Delsarte–Yudin bounds for 32 axes on ℝP⁵ with the soft-core repulsion 1/(1 + (r/0.8)³)

N = 32 undirected axes in ℝ⁶ act as classical particles. Two at an angle θ have the distance r = sin θ. The energy E sums 1/(1 + (r/0.8)³) over all 496 pairs, and E₀ is its minimum. Particles may coincide.

Bounds, including those on the energy's second difference in N, are rounded outwards (lower ones down, upper ones up). Gaps and the slack on the trial come from the printed bounds, and shares of the slack are rounded so that they add up.

Write 1/(1 + (r/0.8)³) as f(t), with t = cos²θ. The zonal polynomials of ℝP⁵ are P₁ = (6t − 1)/5, P₂ = (80t² − 48t + 3)/35, P₃ = (112t³ − 120t² + 30t − 1)/21, P₄ = (2304t⁴ − 3584t³ + 1680t² − 240t + 5)/165, P₅ = (5632t⁵ − 11520t⁴ + 8064t³ − 2240t² + 210t − 3)/143, … By the addition theorem, each structure factor S_k = 1 + (1/16) Σ_pairs P_k(t) is a sum of squares. For h = Σ c_k P_k,
E = 512 c₀ − 16 h(1) + Σ_pairs (f − h) + 16 Σ_(k≥1) c_k S_k,
so E₀ ≥ 512 c₀ − 16 h(1) if h ≤ f and c₁, c₂, … ≥ 0. Numerically f = 0.416 + 0.458 P₁ + 0.183 P₂ + 0.0109 P₃ − 0.0294 P₄ − 0.0212 P₅ − 0.00939 P₆ + … The negative P₄ term rules out h = f.

Linear programs find h, and interval arithmetic proves h ≤ f. The dual optimum (uncertified) gives a particle w partners at each contact point t, and its first negative S_k shows the least degree worth trying next.
degree | t (w) with w ≥ 0.01 | f(t) | lower bound | next S_k ≤ −0.002 (k ≤ 14) | seconds
1 | 0.14 (31) | 0.391 | 193.88 | S₂ = −0.90 | 0.04
2 | 0 (12.2), 0.231 (18.8) | 0.339, 0.432 | 195.8505 | – | 0.04

The best of 300 descents has, numerically, 12 kinds of site, with t from 9×10⁻⁶ to 0.338. Its S_k start 8.1×10⁻⁵, 0.0034, 1.3, 1.3, 0.63, 1.2. Its verified energy gives 195.8505 ≤ E₀ ≤ 195.9269. Random positions average 206.14, so the correlation energy (the amount that the upper bound saves) is 10.21. Relative to the correlation energy, the gap is 20% at degree 1 and 0.75% at 2.

A short certificate is exactly
h = 0.41358 + 0.4366 P₁ + 0.1442 P₂,
with h ≤ f proved on 12 subintervals. It has h(1) = 0.99438 against f(1) = 1, so E₀ ≥ 195.8428. Its slack on the trial is 0.0841. From unrounded values, the S_k supply 9.9% of that, including S₂ (9.2%). The table shares out the rest, assigning the trial's pairs to the nearest local minimum of f − h.
t | P₁, P₂ | f | h | pairs | share of slack
0 | −0.2, 0.086 | 0.33862 | 0.33862 | 222 | 38.1%
0.23 | 0.076, −0.109 | 0.43110 | 0.43107 | 274 | 52.0%
1 | 1, 1 | 1.00000 | 0.99438 | 0 | 0%

The same h gives E₀ ≥ 0.20679N² − 0.49719N for every N.
N | lower | upper
30 | 171.1953 | 171.2465
31 | 183.3123 | 183.3839
32 | 195.8428 | 195.9269
33 | 208.7870 | 208.8797
34 | 222.1447 | 222.2402
With the best bounds for 32, this puts E₀(33) − 2E₀(32) + E₀(31) between 0.24 and 0.57.